A band-filling lower bound for the infinite-U Hubbard model on the NbO net at n = 2/3

Spin-½ electrons move on an infinite three-dimensional lattice with sites A, B and C in each cell, and the operators c are projected so that no site is doubly occupied. Each cell's bonds, with the far end's cell offset in brackets, are B–A(1,0,0), C–A(1,0,0), A–B(0,1,0), C–B(0,1,0), A–C(0,0,1), B–C(0,0,1). Each site has four bonds.

  H = −Σ_bonds t T_ij,

with T_ij = Σ_σ (c†_iσ c_jσ + h.c.) and n_i = n_i↑ + n_i↓. Here t = 1. There are n = 2/3 electrons per site, or 2 per cell, and e is the ground-state energy per site. How well does Pauli's principle for the projected operators bound e?

Bounds are rounded outwards (lower ones down, upper ones up), and a tiny safety margin can shift even round values. Gaps and percentages come from the printed numbers.

All sites are equivalent, so a ground state averaged over lattice symmetries and spin rotations has ⟨n_iσ⟩ = 1/3. The projected operators obey {c_iσ, c†_jσ} = δ_ij (1 − n_i,−σ), so a level ε of the hopping matrix holds at most 2/3 of an electron of each spin. For any μ,
  e ≥ (2/3)μ + 2 avg f(ε), with f = min(0, τ) and τ = (2/3)(ε − μ),
where avg is the mean over the levels.

At wave vector k the levels solve ε³ − (6 + 2 cos(k₁ + k₂) + 2 cos(k₁ + k₃) + 2 cos(k₂ + k₃))ε + 4 cos k₁ + 4 cos k₂ + 4 cos k₃ + 4 cos(k₁ + k₂ + k₃) = 0. Let w sum the products of t over the walks of j steps from A to each site. By j:
    1: 1 on B(−1,0,0), C(−1,0,0), C(0,0,1), B(0,1,0). Σw² = 4.
    2: 4 on A; 1 on A(−1,−1,0), C(−1,−1,0), A(−1,0,−1), B(−1,0,−1), C(−1,0,1), B(−1,1,0), B, C, B(0,1,1), C(0,1,1), A(1,0,1), A(1,1,0). Σw² = 28.
    3: 7 on 4 sites; 2 on 8 sites; 1 on 20 sites. Σw² = 248.
    4: 28 on A; 12 on 8 sites; 10 on 4 sites; 4 on A(0,−1,−1), A(0,1,1); 3 on 16 sites; 2 on 4 sites; 1 on 28 sites. Σw² = 2556.
    5: 62 on 4 sites; 30 on 8 sites; 18 on 16 sites; 13 on 4 sites; 4 on 32 sites; 2 on 24 sites; 1 on 20 sites. Σw² = 29064.
    6: 248 on A; 140 on 8 sites; 111 on 4 sites; 72 on A(0,−1,−1), A(0,1,1); 56 on 16 sites; 40 on 4 sites; 28 on 8 sites; 23 on 16 sites; 16 on 4 sites; 8 on 8 sites; 6 on 32 sites; 5 on 16 sites; 4 on A(0,−2,−2), A(0,2,2); 3 on 8 sites; 2 on 16 sites; 1 on 28 sites. Σw² = 352552.
The moment M_j = avg ε^j is (−1)^j w at the start, and M_2j = Σw². So M_2 = 4, M_4 = 28, M_6 = 248 and M_8 = 2556, and odd ones vanish.

A site's |t| add up to 4, so x = ε/4 lies in [−1, 1], and any polynomial p(x) ≤ f there gives a bound. It suffices that p ≤ 0 and p ≤ τ, which exact root isolation confirms. The mean of x^j is M_j/4^j.
  μ = 0: τ = (2/3)ε, p = −1.334x² + 1.333x − 0.334, and 0 + 2(−0.334 − 1.334 × 0.25) gives e ≥ −1.3350.
  μ = 0: τ = (2/3)ε, p = 0.75x⁴ − 1.821x² + 1.333x − 0.263, and 0 + 2(−0.263 − 1.821 × 0.25 + 0.75 × 0.109375) gives e ≥ −1.2725.
  μ = 0: τ = (2/3)ε, p = −1.883x⁶ + 3.157x⁴ − 2.621x² + 1.333x − 0.191, and 0 + 2(−0.191 − 2.621 × 0.25 + 3.157 × 0.109375 − 1.883 × 31/512) gives e ≥ −1.2300.
For the last, with each entry rounded from its exact value:
ε | τ | f | p
−4 | −2.667 | −2.667 | −2.871
−3 | −2.000 | −2.000 | −2.001
−2 | −1.333 | −1.333 | −1.345
−1 | −0.667 | −0.667 | −0.676
0 | 0 | 0 | −0.191
1 | 0.667 | 0 | −0.010
2 | 1.333 | 0 | −0.012
3 | 2.000 | 0 | −0.002
4 | 2.667 | 0 | −0.205

Upper bounds come from trial states. Uncorrelated sites, filled at random, have energy 0. A Fermi sea with one fixed spin direction on each site (a net spin of 0.33 per site) gives e ≤ −0.7725. Separate rods holding 13/18 of the bonds, in matrix-product states of bond dimension 50, give e ≤ −0.6549. A gap is the distance from a lower bound to −0.7725, relative to the energy 0.7725 gained over the uncorrelated sites.

Higher degrees use longer walks:
highest degree allowed | μ | lower bound | gap | seconds
2 | 0 | −1.3350 | 73% | 0.1
4 | 0 | −1.2725 | 65% | <0.1
6 | 0 | −1.2300 | 59% | <0.1
8 | 0 | −1.2117 | 57% | <0.1
12 | 0 | −1.1903 | 54% | 0.1
16 | 0 | −1.1817 | 53% | 0.2
24 | 0 | −1.1747 | 52% | 0.5

Without the projection, the degree-24 bound on the free band is −1.5551, a gap of 101%. The table's last row closes 49% of that.

Anderson's bound instead spreads one cell of H − μN over equivalent terms of an operator h on the sites A000 B000 A001 C001 B011 A101, numbered from 1, and takes its lowest level over all particle numbers. Sites are named by position, so B100 is site B of cell (1,0,0). The best weights, at μ = 1.32, round to
  h = −4.5(T_14 + T_24 + T_46)/3 − 1.5 T_45 − (n_1 + n_2 + n_6)/3 − 2.62 n_4 − 0.34 n_5.
With 0, 1, 2, … electrons the lowest levels are about 0.00, −4.69, −5.660, −5.693, −5.693, −5.693, −3.96. The proved minimum gives e ≥ [−5.6928 + 1.32 × 2]/3 = −1.0176. A separate certificate, not shown, has less rounded coefficients, and its own minimum over all particle numbers gives −1.0172.
Below, n varies, and new upper bounds are from mean-field states.
n | no projection | degree 24 | cluster | upper bound
1/8 | −0.4145 | −0.4111 | −0.5001 | −0.3680
1/4 | −0.7443 | −0.7247 | −0.8944 | −0.6321
1/2 | −1.2776 | −1.1663 | −1.1690 | −0.8739
2/3 | −1.5551 | −1.1747 | −1.0172 | −0.7725
3/4 | −1.6529 | −1.0599 | −0.8716 | −0.6321
7/8 | −1.7375 | −0.6582 | −0.5001 | −0.3680
The cluster beats the degree-24 bound at n = 2/3, 3/4 and 7/8.

Result: −1.0172 ≤ e ≤ −0.7725, a gap of 32%. The lower bound comes from the separate certificate for the cluster.